Three protons and three neutrons in the 0f7/2 shell with an attraction in J = 6 pairs alone: bounds on the lowest I = 3, T = 0 level

Three protons and three neutrons occupy one j = 7/2 orbit, a finite basis of 16 states. In MeV,
H = −n₆,
where n_J counts the pairs of angular momentum J = 0, …, 7 (isospin 1 for even J, 0 for odd). The lowest level thus has as many J = 6 pairs as its quantum numbers permit. Bound E, the lowest of the twelve levels with total spin I = 3 and isospin T = 0.

Bounds are rounded outwards (lower ones down, upper ones up), and the certificate's collected terms down. Gaps and percentages come from the printed numbers.

⟨H⟩ depends only on the mean n_J ≥ 0, so minimizing it under any conditions that every state obeys bounds E from below. There are 6·5/2 = 15 pairs, so E ≥ 15·(−1) = −15. Written as a sum over pairs, T² fixes Y = n₀ + n₂ + n₄ + n₆ at T(T + 1)/2 + 3·6·4/8 = 9. Likewise I² fixes X = 2 n₁ + 6 n₂ + 12 n₃ + 20 n₄ + 30 n₅ + 42 n₆ + 56 n₇ at I(I + 1) + 6·4·j(j + 1) = 12 + 378 = 390. These sum rules give −9.00, at n₁ = 6 and n₆ = 9.

The square of the rank-k multipole operator (k = 2, …, 7) can't be negative. Recoupled into pairs, it is G_k = 6 + 2 Σ R_k(J) n_J ≥ 0, with R_k(J) = −8(−1)^J{7/2 7/2 J; 7/2 7/2 k} (a 6j symbol). The isovector one (k ≥ 1) is G′_k = 18 + 2 (Σ_(J even) − 3 Σ_(J odd)) R_k(J) n_J ≥ 0. The SO(5) quasi-spin Casimir gives n₀ = [(6 − v)(16 − v)/4 + t(t + 1)]/8 at seniority v and reduced isospin t. State counting allows (v, t) = (2, 0), (4, 1) and (6, 0), with n₀ = 7/4, 1 and 0, so n₀ ≤ 7/4.

Of these 14 inequalities the minimum violates four. Each step imposes the violated one that raises the bound most. Bounds come from the unrounded minima.
1. G₃ = 6 − (462 n₀ + 286 n₁ + 22 n₂ − 186 n₃ − 202 n₄ + 6 n₅ + 238 n₆ − 98 n₇)/231 is −10.7 there. Imposing G₃ ≥ 0 gives E ≥ −7.71, at n₁ ≈ 1.35, n₂ ≈ 1.29, n₃ ≈ 4.65 and n₆ ≈ 7.71. In its place, G′₇ (which was −10) would give −8.19, G′₂ (which was −17) would give −8.22 and G′₄ (which was −1.1) would give −8.96.
2. G₄ = 6 + (1386 n₀ + 506 n₁ − 462 n₂ − 606 n₃ + 154 n₄ + 618 n₅ − 462 n₆ + 98 n₇)/693 is −3.08 there. Imposing G₄ ≥ 0 gives E ≥ −7.32, at n₁ ≈ 2.325, n₃ ≈ 3.663, n₄ ≈ 1.681, n₅ ≈ 0.01269 and n₆ ≈ 7.319.
3. G′₂ = 18 + (210 n₀ − 510 n₁ + 98 n₂ − 30 n₃ − 70 n₄ + 330 n₅ − 70 n₆ − 294 n₇)/105 is −0.30 there. Imposing G′₂ ≥ 0 gives E ≥ −7.32, at n₀ ≈ 0.0279, n₁ ≈ 2.28, n₃ ≈ 3.70, n₄ ≈ 1.65, n₅ ≈ 0.0220 and n₆ ≈ 7.32.
Now all 14 hold. For a certificate, subtract the conditions with rounded multipliers, collect terms, and give all 15 pairs the lowest coefficient:
H ≥ H − 0.2522 G₃ − 0.2487 G₄ − 0.004261 G′₂ + 0.18 (Y − 9) + 0.01357 (X − 390)
≥ −9.9944 + 0.1784 n₀ + 0.1784 n₁ + 0.4472 n₂ + 0.1784 n₃ + 0.1784 n₄ + 0.1784 n₅ + 0.1784 n₆ + 0.6296 n₇
≥ −9.9944 + 15·0.1784 ≥ −7.32.
Leaving out one group at a time, the linear program falls to −8.19 without the odd-rank G_k, to −7.71 without the even-rank G_k and by just 0.001 (before rounding) without the G′_k, and can spare seniority.

Trial states in this sector bound E from above. One of greatest G₂, with n_J ≈ 0.84, 1.31, 3.39, 0.89, 1.69, 0.74, 3.08, 3.05, gives E ≤ −3.07. The best I = 3, T = 0 vector in 214 determinants (60 ms), with n_J ≈ 0.10, 1.57, 0.66, 2.61, 2.35, 1.74, 5.90, 0.09, gives E ≤ −5.89. The best vector's excess of 1.43 MeV over −7.32 comes from the certificate's terms (multiplier times value in the unrounded state), led by 0.2487·2.77 for G₄ (48%), 0.2522·1.87 for G₃ (33%), 0.2688·0.661 for n₂ (12%), 0.004261·10.2 for G′₂ (3%) and 0.4512·0.0892 for n₇ (3%). The other 1% is rounding.

For O of the form a†a†a† (T1) or a†a†a (T2), the three-body terms of O†O + OO† ≥ 0 cancel, which leaves 37 matrix conditions on the n_J, of size ≤ 8. Step 3 violates 17, above all T2 at rank 3/2 and isospin 1/2. That one implies 118 n₀ − 19 n₁ + 16 n₂ − 20 n₃ + 49 n₄ + 169 n₅ − 33 n₆ − 16 n₇ ≥ 0, where step 3 has −271, and this cut alone gives −6.98. With all 37, a minimum (uncertified) has n_J ≈ 0.04, 1.78, 0.35, 2.97, 2.28, 1.24, 6.33, 0.00.
conditions | E ≥ | gap | time
sum rules | −9.00 | 182% | <1 ms
linear program | −7.32 | 84% | 2 ms
+ T1 | −7.18 | 75% | 30 ms
+ T2 | −6.33 | 26% | 70 ms
Gaps to the upper bound are shares of the 1.71 MeV of binding below −4.18, the mean energy of all T = 0 states. So −6.33 ≤ E ≤ −5.89 MeV, with the lower bound from the T2 row, whose own certificate isn't printed.

Adding ⟨H⟩ ≤ −5.89 and extremizing each n_J encloses its mean in the true lowest state.
J | linear program | + T1, T2
0 | 0.00 to 1.75 | 0.00 to 0.75
1 | 0.00 to 3.06 | 0.54 to 2.34
2 | 0.00 to 3.11 | 0.05 to 1.39
3 | 1.12 to 5.16 | 1.77 to 3.75
4 | 0.00 to 3.11 | 1.71 to 3.06
5 | 0.00 to 3.35 | 0.92 to 2.18
6 | 5.89 to 7.32 | 5.89 to 6.33
7 | 0.00 to 1.58 | 0.00 to 0.50
An average state of this isospin has n₃ = 7/6, so the lowest one has at least 1.5 times as many J = 3 pairs.